Thermal correlation of the spin-½ Heisenberg ferromagnet on the three-leg ladder at T = 16

The infinite three-leg ladder has sites A, B and C in each cell (x). With a bare letter meaning cell 0, the bonds of type 1 are the translates of A–A(1), B–B(1) and C–C(1); those of type 2 are the translates of A–B and B–C. Each site has Pauli matrices σ = (X, Y, Z), and H is the sum of −σᵢ·σⱼ over bonds of type 1 and −2 σᵢ·σⱼ over bonds of type 2. Bound ⟨Z₁Z₂⟩, where spin 1 is on A and spin 2 is on B, in any equilibrium state at temperature T = 16 that has all of H's symmetries.

Bounds are rounded outwards (lower ones down, upper ones up), unless marked "about". Gaps come from the printed numbers.

In equilibrium no local operator a can lower the free energy, which gives the energy–entropy balance ⟨a†[H,a]⟩/T ≥ ⟨a†a⟩ ln(⟨a†a⟩/⟨aa†⟩). The right side is convex, and so at least its tangent (1 + t)⟨a†a⟩ − c⟨aa†⟩ whenever c ≥ eᵗ.

Number the nearby sites 3 = A(1), 4 = A(−1), 5 = B(1), 6 = B(−1), 7 = C. Then [H, Z₁] = 2iY₁X₃ + 2iY₁X₄ − 2iX₁Y₃ − 2iX₁Y₄ + 4iY₁X₂ − 4iX₁Y₂, and so on. Symmetry, with complex conjugation, reduces the averages needed below to m₁ = ⟨Z₁Z₂⟩, m₂ = ⟨Z₂Z₅⟩, m₃ = ⟨Z₂Z₃⟩, m₄ = ⟨Z₁Z₇⟩ and m₅ = ⟨Z₁Z₃⟩. Each inequality is scaled to whole numbers.

For a lower bound:
a = X₁X₂ − Y₁Y₂ has ⟨a†a⟩ = 2 + 2m₁, ⟨aa†⟩ = 2 + 2m₁ and ⟨a†[H,a]⟩ = 16m₁ + 16m₂ + 16m₃ + 8m₄ + 16m₅, and with t = 0, c = 1 gives 2m₁ + 2m₂ + 2m₃ + m₄ + 2m₅ ≥ 0.
a = X₂ − X₁ − iY₁Z₂ has ⟨a†a⟩ = 3 − 6m₁, ⟨aa†⟩ = 3 + 2m₁ and ⟨a†[H,a]⟩ = −16 + 72m₁ + 16m₂ − 16m₃ − 8m₄ + 16m₅, and with t = 1/8, c = 17/15 gives −117 + 1622m₁ + 120m₂ − 120m₃ − 60m₄ + 120m₅ ≥ 0.
The positive operator (1 − X₂X₅)(1 − Y₂Y₅) gives 1 − 3m₂ ≥ 0.
The positive operator (1 − X₁X₃)(1 − Y₁Y₃) gives 1 − 3m₅ ≥ 0.
Added with weights 56, 1, 74, 74, these make 31 + 1734m₁ + 10m₂ − 8m₃ − 4m₄ + 10m₅ ≥ 0. As no m exceeds 1 in size, m₁ ≥ −21/578, about −0.036.

For an upper bound:
a = X₁X₂ + Y₁Y₂ + Z₁Z₂ has ⟨a†a⟩ = 3 − 6m₁, ⟨aa†⟩ = 3 − 6m₁ and ⟨a†[H,a]⟩ = 24m₁ + 24m₂ − 48m₃ − 24m₄ + 24m₅, and with t = 0, c = 1 gives m₁ + m₂ − 2m₃ − m₄ + m₅ ≥ 0.
a = X₂ − X₁ + iY₁Z₂ − iZ₁Y₂ has ⟨a†a⟩ = 4 + 4m₁, ⟨aa†⟩ = 4 − 12m₁ and ⟨a†[H,a]⟩ = 32 + 56m₁ + 24m₂ + 16m₃ + 8m₄ + 24m₅, and with t = 1, c = 11/4 gives 10 − 75m₁ + 3m₂ + 2m₃ + m₄ + 3m₅ ≥ 0.
The positive operator (1 − X₂X₅)(1 − Y₂Y₅) gives 1 − 3m₂ ≥ 0.
The positive operator (1 − X₁X₃)(1 − Y₁Y₃) gives 1 − 3m₅ ≥ 0.
Added with weights 3, 3, 4, 4, these make 38 − 222m₁ ≥ 0. So m₁ ≤ 19/111, about 0.171.

Imposing this for every a on k connected sites, at 12 equally spaced t up to ±0.6875, with stationarity and positive density matrices on k + 1 sites, is a semidefinite program. Gaps are relative to a 14-site cluster's uncertified 0.11.
k | shapes of k sites | unknown averages | m₁ ≥ | m₁ ≤ | gap | time
1 | 2 | 3 | −0.169 | 0.334 | 457% | 0.1 s
2 | 3 | 7 | 0.058 | 0.137 | 72% | 0.2 s
3 | 5 | 52 | 0.083 | 0.124 | 37% | 2 s

At k = 3, the range is [−0.667, 0.334] without the balance inequalities, [0.080, 0.208] with only the negative t, [0.071, 0.124] with only the positive t, and [0.082, 0.127] with four t up to ±0.5625. Leaving out stationarity changes neither end by as much as 0.001. At other temperatures, with the t spaced to suit, it is [0.028, 0.032] at T = 64, [0.052, 0.063] at T = 32, [0.104, 0.225] at T = 8 and [0.104, 0.307] at T = 4.